Free energy of the spin-½ transverse-field Ising ferromagnet on the bow-tie lattice at T = 3

The infinite bow-tie lattice has sites A and B in each cell (x,y). The bonds are A–A(1,0), A–B, A–B(−1,0), A–B(0,−1), A–B(−1,−1) and their translates, where a bare letter means cell 0. Each site has Pauli matrices X, Y, Z, and H is the sum of −XᵢXⱼ over bonds and −4 Zᵢ over sites. Bound f = −T ln tr e^(−H/T) per site.

Bounds are rounded outwards (lower ones down, upper ones up). Gaps and their scale Δ come from the printed numbers, and Δ is rounded up.

Cover the lattice with copies of a tile of N sites. The product of their Gibbs states gives Nf ≤ −T ln tr e^(−H_tile/T) + ⟨cut bonds⟩ (Gibbs–Bogoliubov). For a lower bound, put bonds related by H's symmetries in one class, and divide each coupling in the tile by the share of its class that the tiles keep. H is then the mean of that tiling's symmetric images, and as f is concave in H, Nf is at least the scaled tile's free energy.

The tile 1 = A, 2 = B has these levels.
even number of ↓: on ↑↑, ↓↓, [−8, −1; −1, 8] gives −√65, √65
odd number of ↓: on ↑↓, ↓↑, [0, −1; −1, 0] gives −1, 1
The trace is e^(2.68742) + e^(1/3) + e^(−1/3) + e^(−2.687) ≈ 16.874, and the cut bonds average zero, so f ≤ −4.2386. It lacks a class of bond, and so gives no lower bound.

The tile 1 = B(0,−1), 2 = A, 3 = B, 4 = A(1,0), repeated by (2,0) and (1,1), has these levels.
even number of ↓: the characteristic polynomial has the factor E⁵ + E⁴ − 274E³ − 242E² + 2065E − 15, and the levels are −16.367, −3.277, −1, 0.007, 1 (×2), 2.364, 16.273
odd number of ↓: the characteristic polynomial has the factor E⁴ + 2E³ − 144E² − 130E + 4111, and the levels are −10.937, −√65, −7, −6.621, 5.843, √65, 9, 9.716
With them unrounded, the trace is e^(5.456) + e^(3.65) + e^(2.69) + e^(7/3) + e^(2.21) + … ≈ 314.03, so f ≤ −4.3121. Scaling 1–2, 2–3, 1–4, 2–4, 3–4 by 2 makes the trace e^(5.905) + e^(4.84) + e^(2.75) + 2e^(2) + e^(1.89) + … ≈ 534.7, so f ≥ −4.7113.

These are the bounds from the most compact tiles found, with times that leave out that search.
N | bonds kept | f ≥ | f ≤ | time
2 | 1 of 5 | – | −4.2386 | 0.01 s
4 | 5 of 10 | −4.7113 | −4.3121 | 0.01 s
6 | 8 of 15 | −4.6678 | −4.3184 | 0.02 s
8 | 12 of 20 | −4.6181 | −4.3328 | 0.05 s
10 | 16 of 25 | −4.5880 | −4.3417 | 0.7 s

Now order the sites by y, then x, then letter. Give each a shield, a few earlier sites, and let h be its bonds to earlier sites plus its field. By strong subadditivity, f is at least the mean over sites of ⟨h⟩ − T[S(site and shield) − S(shield)]. Each term alone is at least −T ln λmax(R), where R is e^(−h/T) traced over the site.
A has the earlier neighbours B(−1,0), A(−1,0), B(0,−1), B(−1,−1), and R has eigenvalues 4.057 (×6), 4.665 (×8), 6.742 (×2). Its shield then grows by B(1,−1).
B has the earlier neighbour A, and R = 4.206. Its shield then grows by B(−1,0), B(1,−1), B(0,−1), B(2,−1).
So −(3/2) ln(6.742 × 4.206) gives f ≥ −5.02. The Markov entropy decomposition instead minimizes that mean over density matrices that agree wherever their images under H's symmetries overlap, with shields grown to k sites. Its gap to the best tiling's f ≤ −4.3417 is given relative to Δ = 2.39, the most that the best lower bound lets f lie below −T ln 2.
k | unknown averages | f ≥ | gap/Δ | time
1 | 225 | −4.5559 | 9.0% | 0.6 s
2 | 225 | −4.5197 | 7.4% | 0.5 s
3 | 263 | −4.5132 | 7.2% | 0.4 s
4 | 360 | −4.4858 | 6.0% | 0.8 s
5 | 1661 | −4.4613 | 5.0% | 24 s

These are some uncertified averages in the density matrices that attain those bounds.
average | k = 1 | k = 2 | k = 5
⟨XX⟩ on A, A(1,0) | 0.314 | 0.336 | 0.303
⟨XX⟩ on A, B | 0.338 | 0.293 | 0.250
⟨Z⟩ on A | 0.742 | 0.746 | 0.762
⟨Z⟩ on B | 0.749 | 0.773 | 0.801
⟨XX⟩ on B(−1,0), B(0,−1) | 0.459 | 0.211 | 0.124
⟨XX⟩ on B(−1,0), B(−1,−1) | 0.480 | 0.446 | 0.120
⟨XX⟩ on A(−1,0), B(0,−1) | 0.405 | 0.459 | 0.223
⟨XX⟩ on B(0,−1), B(−1,−1) | 0.459 | 0.170 | 0.131

For comparison, the high-temperature series −T ln 2 − (37/4)T⁻¹ − T⁻² + (271/8)T⁻³ is no bound. It is set beside the bounds on f here.
T | k = 2 ≥ | tiles ≤ | series
12 | −9.136 | −9.037 | −9.076
6 | −5.672 | −5.516 | −5.571
3 | −4.520 | −4.341 | −4.019
3/2 | −4.304 | −4.131 | 2.386
3/4 | −4.304 | −4.117 | 65.665